Bounds on ground-state correlations in the spinless t–V model on a chain with four-rings, hexagons and four sites per cell at n = 1/2

Spinless fermions move on an infinite one-dimensional lattice with sites A, B, C and D in each cell. Each cell's bonds, with the far end's cell offset in brackets, are of four types:
  α: A–B, B–D(1)
  β: A–C, D–C(1)
  γ: A–D
  δ: B–B(1)
Coordination numbers are 3 for A and D, 4 for B, and 2 for C.

  H = Σ_bonds [−t T_ij + V q_i q_j],

with T_ij = c†_i c_j + h.c. and q_i = n_i − ½. Here t = 1 and V = 4. There are n = 1/2 fermions per site, or 2 per cell, and e is the ground-state energy per site. What can be proved about ⟨q(A0) q(C0)⟩ and ⟨T(B0,B1)⟩ and about other local means, in any ground state averaged over the translations and point symmetries of H? Sites are named by position, so B1 is site B of cell 1.

Bounds and proved ranges are rounded outwards (lower ends down, upper ends up). Percentages and ratios come from the printed numbers.

Averaging also over the particle–hole symmetry changes none of the means bounded here. The state's expectation values (moments) have the given density, and obey four more kinds of constraint. Minimizing and maximizing a mean over all symmetric moments that do so is a semidefinite program, whose dual certifies the range.

Positivity: ⟨O†O⟩ ≥ 0 for every O on one bond, and for all linear combinations of the following. Operators are taken from windows: those of radius 0 to 4, counted in bonds, around the sites B0 B1 hold 2, 8, 18, 26 and 34 sites. The largest supplies c_i. That of radius 2 supplies n_i; c†_i c_j; c_i c_j; q_i c_j. Here a pair i, j is a bond. Adjoints are included. Positivity is also imposed for all O on the sites B0 A1 B1 C1 D1 C2. These involve 583 moments and give e ≥ −1.7040.

Energy: a ground state lies below every trial state. Uncorrelated sites, filled at random, have energy 0. A Hartree–Fock state in a doubled cell (densities that differ by up to 0.94 on equivalent sites) gives e ≤ −1.6762. A matrix-product state of bond dimension 16 gives e ≤ −1.6778. So the moments' energy is held below −1.6778.

Stationarity: ⟨[H, O]⟩ = 0 for every number-conserving O. A search among O of low degree gave 23 independent equations with no new moments, raising the bound to −1.7021.

Stability: the state is a ground state of H − μN for some chemical potential μ, so ⟨O†[H − μN, O]⟩ ≥ 0. This is imposed for linear combinations of one-site operators from the window of radius 2. Particle–hole symmetry allows μ = 0, so they may add or remove particles. For Hermitian O it is the sum rule ⟨[O, [H, O]]⟩ ≥ 0:
  O = q(A0) gives ⟨T(A0,B0)⟩ + ⟨T(A0,C0)⟩ + ⟨T(A0,D0)⟩ ≥ 0.

The table has the proved ranges as constraints are added, and then as some are weakened again.
constraints | ⟨q(A0) q(C0)⟩ | ⟨T(B0,B1)⟩ | seconds
single bonds and energy | −0.2500 to 0.1908 | −1.000 to 1.000 | <0.1
positivity and energy | −0.2400 to −0.1980 | 0.010 to 0.368 | 2
+ stationarity | −0.2312 to −0.2035 | 0.021 to 0.358 | 2
+ stability | −0.2312 to −0.2035 | 0.021 to 0.358 | 2
no energy ceiling | −0.2500 to −0.0195 | −0.211 to 0.648 | 2
no energy ceiling and no stability | −0.2500 to 0.2500 | −0.648 to 0.648 | 1
For ⟨q(A0) q(C0)⟩, stationarity narrows the range by 34%. With no ceiling it is 8.3 times as wide, and there stability cuts 54% of the range. For ⟨T(B0,B1)⟩, stationarity narrows the range by 5.9%. With no ceiling it is 2.5 times as wide, and there stability cuts 34% of the range.

With all constraints, the proved ranges are these, beside uncertified values.
mean | bonds apart | proved range | best trial state | mean field
⟨T(B0,B1)⟩ | 1 | 0.021 to 0.358 | 0.160 | 0.157
⟨T(A0,D0)⟩ | 1 | 0.119 to 0.341 | 0.224 | 0.221
⟨T(A0,B0)⟩ | 1 | 0.115 to 0.304 | 0.186 | 0.183
⟨T(A0,C0)⟩ | 1 | 0.255 to 0.462 | 0.307 | 0.301
⟨q(A0) q(C0)⟩ | 1 | −0.2312 to −0.2035 | −0.2266 | −0.2272
⟨q(A0) q(D0)⟩ | 1 | −0.226 to −0.178 | −0.217 | −0.218
⟨q(B0) q(B1)⟩ | 1 | −0.240 to −0.184 | −0.225 | −0.226
⟨q(A0) q(B0)⟩ | 1 | −0.229 to −0.183 | −0.220 | −0.221
⟨q(B0) q(D0)⟩ | 2 | 0.163 to 0.222 | 0.211 | 0.212
⟨q(B0) q(B2)⟩ | 2 | 0.140 to 0.238 | 0.218 | 0.220
⟨q(A0) q(D1)⟩ | 2 | 0.127 to 0.220 | 0.204 | 0.205
⟨q(D0) q(A1)⟩ | 2 | 0.143 to 0.216 | 0.204 | 0.205
⟨q(B0) q(C0)⟩ | 2 | 0.162 to 0.223 | 0.210 | 0.211
⟨q(C0) q(D0)⟩ | 2 | 0.148 to 0.214 | 0.203 | 0.204
⟨q(A0) q(B1)⟩ | 2 | 0.150 to 0.224 | 0.211 | 0.212

The ranges exclude none of the mean-field values. The energy itself is known to 1.4% of the 1.6778 gained over the uncorrelated sites: −1.7021 ≤ e ≤ −1.6778.